A lower bound from overlapping impurity models for an acyclic C₁₄H₁₆ dication in the Hubbard model

The neutral parent is C₁₄H₁₆, with the SMILES [CH2]C([CH2])=CC=C(C=C)C=CC(=C)C=C. Its 14 carbons, numbered in that order, have one π orbital each, and the 13 bonds are 1–2–3, 4–5–6–7–8, 9–10–11–12, 13–14, 2–4, 6–9 and 11–13. The Hamiltonian is H = −t Σ hᵢⱼ + U Σ nᵢ↑nᵢ↓, where hᵢⱼ = Σσ (c†ᵢσ cⱼσ + h.c.) hops along a bond. Here t = 1 and U = 2, so energies are in units of t.

We bound E₀, the lowest energy of this finite lattice model with 12 π electrons, by writing H as small impurity models plus free electrons.

Bounds are rounded outwards (lower ones down, upper ones up). Gaps and their percentages come from the printed numbers.

The Hückel levels are ±2.127, ±1.897, ±1.679, ±1, ±0.856, ±0.572 and 0 (twice), so 12 free electrons close a shell below a gap of 0.572. The best determinant found, with Sᶻ = 1, gives −10.989 and a matrix-product state of bond dimension 320 gives E₀ ≤ −11.971. The difference, 0.982, serves as the correlation energy.

Let P be the spin-summed density matrix of free electrons at a temperature τ. For τ = 0.3, the best of seven tried for single atoms, the chemical potential is −0.33 and the occupations, each rounded from its full value, are 1.99 (×2), 1.98, 1.80, 1.70, 1.38, 0.50 (×2), 0.09, 0.04, 0.02 and under 0.01 (×3). In P, atom i is tied to just one other orbital, its bath fᵢ ∝ Σ Pᵢⱼcⱼ over j ≠ i. Since 2n↑n↓ = (n − 1)² + (n − 1), we take from H, for each atom, the two-orbital piece (nᵢ − 1)² − vΣσ(c†ᵢσfᵢσ + h.c.) + a(nᵢ − 1) + b(Σσ f†ᵢσfᵢσ − 1), with fᵢ normalized. What remains has no interaction, and the lowest energies of all the parts add up to a lower bound, although the fᵢ overlap. A piece's lowest energy is taken over all electron numbers. Below, fᵢ is row i of 100P, rounded and without its smallest entries, for the first of the equivalent atoms; v, a and b are tuned; and the slack is the piece's mean in the symmetry-averaged trial state less its bound.

atoms | fᵢ ∝ | v | a | b | energy ≥ | slack
1, 3 | 60c₂ + 20c₃ − 14c₅ + 8c₄ − 4c₆ + 3c₇ + 3c₈ + 3c₉ + 3c₁₀ | 0.16 | 0.78 | 0.01 | −0.1584 | 0.063
2 | 60c₁ + 60c₃ + 46c₄ − 8c₆ + 4c₅ + 3c₈ | 0.85 | 0.9 | 0.48 | −1.3000 | 0.034
4 | 66c₅ + 46c₂ − 12c₉ − 11c₇ + 10c₆ + 8c₁ + 8c₃ − 8c₈ − 6c₁₀ + 3c₁₁ + 3c₁₂ | 0.36 | 0.55 | 0.14 | −0.4038 | 0.077
5 | 66c₄ + 52c₆ − 14c₁ − 14c₃ − 14c₈ − 11c₁₀ + 5c₉ + 4c₂ + 3c₇ + 3c₁₂ | 0.49 | 0.7 | 0.34 | −0.6226 | 0.045
6 | 52c₅ + 52c₉ + 49c₇ + 11c₈ + 10c₄ + 9c₁₀ − 8c₂ − 8c₁₁ − 6c₁₂ − 4c₁ − 4c₃ + 3c₁₄ | 0.42 | 0.48 | 0.07 | −0.5061 | 0.083
7 | 76c₈ + 49c₆ − 11c₄ − 11c₁₀ + 4c₉ + 3c₁ + 3c₃ + 3c₅ + 3c₁₂ | 0.68 | 0.66 | 0.37 | −0.9632 | 0.041
8 | 76c₇ − 14c₅ − 14c₉ + 11c₆ − 8c₄ − 7c₁₀ + 4c₁₂ + 3c₁ + 3c₂ + 3c₃ + 3c₁₁ | 0.28 | 0.61 | 0.16 | −0.2797 | 0.047
9 | 66c₁₀ + 52c₆ − 15c₁₂ − 14c₈ − 12c₄ − 10c₁₃ + 6c₁₁ + 5c₅ − 5c₁₄ + 4c₇ + 3c₁ + 3c₃ | 0.44 | 0.65 | 0.31 | −0.5318 | 0.066
10 | 66c₉ + 49c₁₁ − 13c₁₄ + 12c₁₂ − 11c₅ − 11c₇ + 9c₆ − 7c₈ − 6c₄ + 3c₁ + 3c₃ | 0.4 | 0.57 | 0.15 | −0.4730 | 0.061
11 | 64c₁₂ + 49c₁₀ + 46c₁₃ − 8c₆ + 8c₁₄ + 6c₉ + 3c₄ + 3c₈ | 0.53 | 0.66 | 0.41 | −0.6843 | 0.075
12 | 64c₁₁ − 18c₁₄ − 15c₉ + 12c₁₀ + 8c₁₃ − 6c₆ + 4c₈ + 3c₄ + 3c₅ + 3c₇ | 0.18 | 0.67 | 0.08 | −0.1525 | 0.090
13 | 77c₁₄ + 46c₁₁ − 10c₉ + 8c₁₂ | 0.51 | 0.65 | 0.39 | −0.6501 | 0.063
14 | 77c₁₃ − 18c₁₂ − 13c₁₀ + 8c₁₁ − 5c₉ + 3c₆ | 0.35 | 0.64 | 0.23 | −0.3928 | 0.059

The 14 pieces add up to at least −7.2767. H's one-body matrix less theirs has eigenvalues e = −2.001, −1.815, −1.534, −1.014, −0.922, −0.881, −0.878, −0.877, −0.873, −0.846, −0.768, −0.389, −0.034 and 0.382, and the remainder is Σ e(n − 1) over those orbitals, plus (U/2)(12 − 14) = −2. With 12 electrons Σ e(n − 1) is at least −3.884, so E₀ ≥ −2 − 3.884 − 7.2767 = −13.1607. The 14 pieces' slacks add up to 0.867, which is 73% of the 1.1897 between this and the upper bound. The pieces take so much hopping that the gap at the Fermi level shrinks from 0.572 to almost nothing in the remainder.

With P unrounded, τ sets how far the baths reach. A piece can also be a bond with its baths (orthogonalized to it and each other), any one-body terms and tuned shares of U. Each bound is found and verified in about 0.3 s for atoms and 1 s for bonds, and gaps are shares of the correlation energy.

τ | neighbours' share of Σ Pᵢⱼ², i ≠ j | E₀ ≥ from 14 atoms | gap | E₀ ≥ from 13 bonds | gap
0.1 | 84% | −13.188 | 124% | −12.397 | 43%
0.2 | 89% | −13.150 | 120% | −12.421 | 46%
0.3 | 92% | −13.143 | 119% | −12.413 | 45%
0.5 | 96% | −13.168 | 122% | −12.373 | 41%
0.7 | 98% | −13.244 | 130% | −12.358 | 39%
1 | 99% | −13.340 | 139% | −12.369 | 41%
2 | 99.8% | −13.456 | 151% | −12.440 | 48%

At τ = 0.7, the 15 connected triples with their baths (up to six orbitals, 39 s) give E₀ ≥ −12.144, a gap of 18%. Without baths, the bounds and gaps are −16.262 (437%) for atoms, −14.320 (239%) for bonds, −13.217 (127%) for triples and −12.517 (56%) for connected sets of four. At best, −12.144 ≤ E₀ ≤ −11.971. At other U, the best of those temperatures give:

U | best determinant | E₀ ≤ | τ | E₀ ≥ from atoms | gap | τ | E₀ ≥ from bonds | gap
0.5 | −14.921 | −14.986 | 0.1 | −15.092 | 163% | 0.1 | −15.022 | 55%
1 | −13.589 | −13.852 | 0.1 | −14.217 | 139% | 0.1 | −13.966 | 43%
4 | −7.653 | −9.433 | 1 | −11.721 | 129% | 1 | −10.298 | 49%
8 | −5.245 | −7.187 | 2 | −10.483 | 170% | 1 | −8.448 | 65%